Quenched free energy of a disordered monomer–dimer gas on a ladder

Dimers cover bonds of an infinite two-leg ladder without sharing sites. A step adds a rung, with weight u for a dimer on it, and x for each dimer from it to the next rung. Steps are independently of type A with u = 6 or B with u = 4, with probabilities 3/4 and 1/4, and x = 2 throughout. Bound γ = lim ⟨ln Z⟩/N = −βf per step.

Bounds are rounded outwards (lower ones down, upper ones up), as are the least and greatest ratios below. Gaps come from the printed numbers.

The state is the number of dimers that reach forward, 0, 1 or 2. From the old state (row) to the new (column), the transfer matrices are A = [7 4 4; 1 2 0; 1 0 0] and B = [5 4 4; 1 2 0; 1 0 0].

By Jensen, averaging Z itself bounds γ from above: (3/4)A + (1/4)B = [13 8 8; 2 4 0; 2 0 0]/2 has the characteristic polynomial 2λ³ − 17λ² + 10λ + 16 and top eigenvalue 7.7178, so γ ≤ 2.0436. Multiplying each type's matrix by some c > 0 only adds ⟨ln c⟩ to γ, but can improve this annealed bound (Morita). Annealing shifts the types' frequencies to 0.791 and 0.209, and c = (4, 5) counters that. It gives [109 68 68; 17 34 0; 17 0 0]/4, with eigenvalue 32.4862, and subtracting (3/4) ln 4 + (1/4) ln 5 leaves γ ≤ 2.0388. Such weights on runs of 2, 3 and 4 steps give 2.0387270, 2.0387270 and 2.0387270. From below, ln Z is convex in the entries' logarithms, so each entry may be replaced by its geometric mean: [6.4353 4 4; 1 2 0; 1 0 0] has eigenvalue 7.6635, and γ ≥ 2.0364.

End the product of matrices with the column e = (4, 1, 1), which doesn't change γ. A step M after the k steps W multiplies Z by a weighted mean of the ratios of WMe's components to We's, whatever came earlier. So the mean logarithms of the least and greatest ratio bound γ.
k = 0: Ae = (36, 6, 4): 4 to 9; Be = (28, 6, 4): 4 to 7. So ln 4 ≤ γ ≤ (3/4) ln 9 + (1/4) ln 7, or 1.386 ≤ γ ≤ 2.135.
k = 1: AAe = (292, 48, 36): 8 to 9; ABe = (236, 40, 28): 59/9 to 7; BAe = (220, 48, 36): 55/7 to 9; BBe = (180, 40, 28): 45/7 to 7. So (9/16) ln 8 + (3/16) ln(59/9) + (3/16) ln(55/7) + (1/16) ln(45/7) ≤ γ ≤ (3/4) ln 9 + (1/4) ln 7, or 2.025 ≤ γ ≤ 2.135.
k = 2: AAAe = (2380, 388, 292): 97/12 to 595/73; AABe = (1924, 316, 236): 59/9 to 481/73; ABAe = (1876, 316, 220): 55/7 to 469/59; ABBe = (1532, 260, 180): 45/7 to 13/2; BAAe = (1796, 388, 292): 97/12 to 449/55; BABe = (1452, 316, 236): 59/9 to 33/5; BBAe = (1436, 316, 220): 55/7 to 359/45; BBBe = (1172, 260, 180): 45/7 to 293/45. So 2.0308 ≤ γ ≤ 2.0399.
k = 3: AAAAe = (19380, 3156, 2380): 789/97 to 595/73; AAABe = (15676, 2556, 1924): 6.586 to 481/73; AABAe = (15276, 2508, 1876): 627/79 to 469/59; AABBe = (12484, 2052, 1532): 6.488 to 513/79; ABAAe = (15292, 2572, 1796): 643/79 to 449/55; ABABe = (12372, 2084, 1452): 6.594 to 33/5; ABBAe = (12196, 2068, 1436): 517/65 to 359/45; ABBBe = (9964, 1692, 1172): 6.503 to 293/45; BAAAe = (14620, 3156, 2380): 789/97 to 595/73; BAABe = (11828, 2556, 1924): 6.585 to 481/73; BABAe = (11524, 2508, 1876): 7.936 to 469/59; BABBe = (9420, 2052, 1532): 785/121 to 513/79; BBAAe = (11700, 2572, 1796): 643/79 to 449/55; BBABe = (9468, 2084, 1452): 6.593 to 33/5; BBBAe = (9324, 2068, 1436): 517/65 to 359/45; BBBBe = (7620, 1692, 1172): 6.501 to 293/45. The unrounded ratios give 2.0380 ≤ γ ≤ 2.0399.

Gaps are relative to the plain annealed bound's excess over the last row's midpoint, 0.0049.
k | sequences | γ ≥ | γ ≤ | gap | time
3 | 16 | 2.0380 | 2.0399 | 39% | <0.01 s
4 | 32 | 2.03854 | 2.03877 | 4.7% | <0.01 s
5 | 64 | 2.038698 | 2.038749 | 1.0% | <0.01 s
6 | 128 | 2.0387210 | 2.0387295 | 0.17% | <0.01 s
7 | 256 | 2.0387258 | 2.0387277 | 0.039% | <0.01 s
8 | 512 | 2.03872677 | 2.03872710 | 0.0067% | <0.01 s

The periodic chain AABA = [2971 1996 1396; 487 332 228; 365 244 172] grows at 2.0380 per step, below γ. Long pure stretches, with eigenvalues 8.1425 and 6.5033, give 2.0409, above γ.